A Peierls distortion of the spinless t–V model on the sawtooth chain at n = 1/2

Spinless fermions move on an infinite one-dimensional lattice with sites A and B in each cell. Each cell's bonds, with the far end's cell offset in brackets, are of two types:
  α (base): A–A(1)
  β (teeth): A–B, B–A(1)
Coordination numbers are 4 for A, and 2 for B.

  H = Σ_bonds [−t T_ij + V q_i q_j],

with T_ij = c†_i c_j + h.c. and q_i = n_i − ½. Here t = 1 and V = 3. There are n = 1/2 fermions per site, or 1 per cell, and e is the ground-state energy per site. A static distortion multiplies t by 1 + u on A–B, and by 1 − u on B–A(1), at an elastic cost Ku² per site, with |u| ≤ 1. For which K does the minimum of Φ = e(u) + Ku² provably lie at u ≠ 0, and where?

Bounds on e, Φ and |u| are rounded outwards (lower ones down, upper ones up), and the limits on K down. Gaps come from the printed numbers.

Lower bounds come from Anderson's argument. In a symmetry-averaged state equivalent terms have equal means, so one cell of H − μ Σ q_i has the same mean as any cluster operator h with the same total coefficient for each type of term. That mean is at least the lowest level of h over all particle numbers. At u ≠ 0 only the symmetries that keep the distortion count, so some types split. The coefficients are optimized on the sites A0 B0 A1 B1 A2 B2, and then on A0 B0 A1 B1 A2 B2 A3 B3 A4 B4 A5 B5 A6, in 5 s a point. Sites are named by position, so B1 is site B of cell 1. Upper bounds are from matrix-product states of bond dimension up to 39. The gap between the two is given relative to the energy 1.0864 that the undistorted trial state gains over uncorrelated sites, filled at random. These have energy 0.

At u = 0, with sites numbered from 1 as listed, the coefficients on six sites, at μ = 1.06, round to
  h = −0.3 T_13 − 0.7 T_35 − 0.06 T_12 − 0.4 T_23 − 0.95 T_34 − 0.58 T_45 − 0.01 T_56 + 2.1 q_1 q_3 + 0.9 q_3 q_5 + 1.75 q_1 q_2 + 2.27 q_2 q_3 + 1.09 q_3 q_4 + 0.79 q_4 q_5 + 0.1 q_5 q_6 − 0.21 q_1 − 0.4 q_3 − 0.45 q_5 − 0.25 q_2 − 0.84 q_4 + 0.03 q_6.
With 0, 1, 2, … fermions the lowest levels are about 3.31, −1.03, −2.209, −2.209, −2.207, −2.13, 1.19. The proved minimum gives e ≥ −2.2091/2 ≥ −1.1046. A separate certificate, not shown, has less rounded coefficients, and its own minimum over all particle numbers gives −1.1040.

At u = 0.5, the coefficients on six sites, at μ = −0.341, round to
  h = −0.632 T_13 − 0.368 T_35 − 0.135 T_12 − 1.056 T_34 − 0.309 T_56 − 0.557 T_23 + 0.057 T_45 + 1.066 q_1 q_3 + 1.934 q_3 q_5 + 0.715 q_1 q_2 + 2.696 q_3 q_4 − 0.411 q_5 q_6 + 1.18 q_2 q_3 + 1.82 q_4 q_5 − 0.319 q_1 + 0.586 q_3 + 0.074 q_5 − 0.292 q_2 + 0.556 q_4 + 0.077 q_6.
The levels are about 1.91, −1.84, −2.419, −2.419, −2.419, −2.21, 2.59. The proved minimum gives e ≥ −2.4191/2 ≥ −1.2096. A separate certificate with less rounded coefficients gives −1.2095.

The table's other lower bounds, including all those on 13 sites, come from separate certificates that are not shown. Unless stated otherwise, what follows uses the better lower bound in each row.
u | lower bound, 6 sites | lower bound, 13 sites | upper bound | gap
0 | −1.1040 | −1.0886 | −1.0864 | 0.20%
0.1 | −1.1088 | −1.0943 | – | –
0.2 | −1.1231 | −1.1107 | −1.1088 | 0.17%
0.3 | −1.1458 | −1.1353 | −1.1339 | 0.13%
0.4 | −1.1752 | −1.1664 | −1.1653 | 0.10%
0.5 | −1.2095 | −1.2022 | −1.2014 | 0.074%
0.6 | −1.2474 | −1.2416 | −1.2409 | 0.064%
0.8 | −1.3313 | −1.3280 | −1.3275 | 0.046%
1 | −1.4237 | −1.4216 | – | –

The lattice distorts if some trial state has Φ below the lower bound at u = 0:
  u = 0.2: (−1.0886 + 1.1088)/0.2² proves it for K < 0.505
  u = 0.3: (−1.0886 + 1.1339)/0.3² proves it for K < 0.503
  u = 0.4: (−1.0886 + 1.1653)/0.4² proves it for K < 0.479
  u = 0.5: (−1.0886 + 1.2014)/0.5² proves it for K < 0.451
  u = 0.6: (−1.0886 + 1.2409)/0.6² proves it for K < 0.423
  u = 0.8: (−1.0886 + 1.3275)/0.8² proves it for K < 0.373
So u ≠ 0 for every K < 0.505. The bound from six sites would reach K < 0.389. If the trial energy at u = 0 were exact, the limit would be 0.560.

A symmetry reverses u, and e is concave in u since H is linear in it. So between grid points e lies above the chords of the lower bounds. At K = 0.4 the best trial state has Φ ≤ −1.2014 + 0.4 × 0.5² ≤ −1.1014.
range of u | slope of the chord | Φ is at least | verdict
0 to 0.1 | −0.057 | −1.0907 | excluded
0.1 to 0.2 | −0.164 | −1.0947 | excluded
0.2 to 0.3 | −0.246 | −1.0993 | excluded
0.3 to 0.4 | −0.311 | −1.1025 | possible
0.4 to 0.5 | −0.358 | −1.1034 | possible
0.5 to 0.6 | −0.394 | −1.1022 | possible
0.6 to 0.8 | −0.432 | −1.0976 | excluded
0.8 to 1 | −0.468 | −1.0720 | excluded
Solving for the crossings, and rounding outwards, leaves 0.33 ≤ |u| ≤ 0.54.

At K = 0.28, u = 0.8 gives Φ ≤ −1.1483, which leaves 0.72 ≤ |u| ≤ 0.9. At K = 0.8, u = 0 gives Φ ≤ −1.0864, which leaves |u| ≤ 0.1. At K = 3, u = 0 gives Φ ≤ −1.0864, which leaves |u| ≤ 0.04.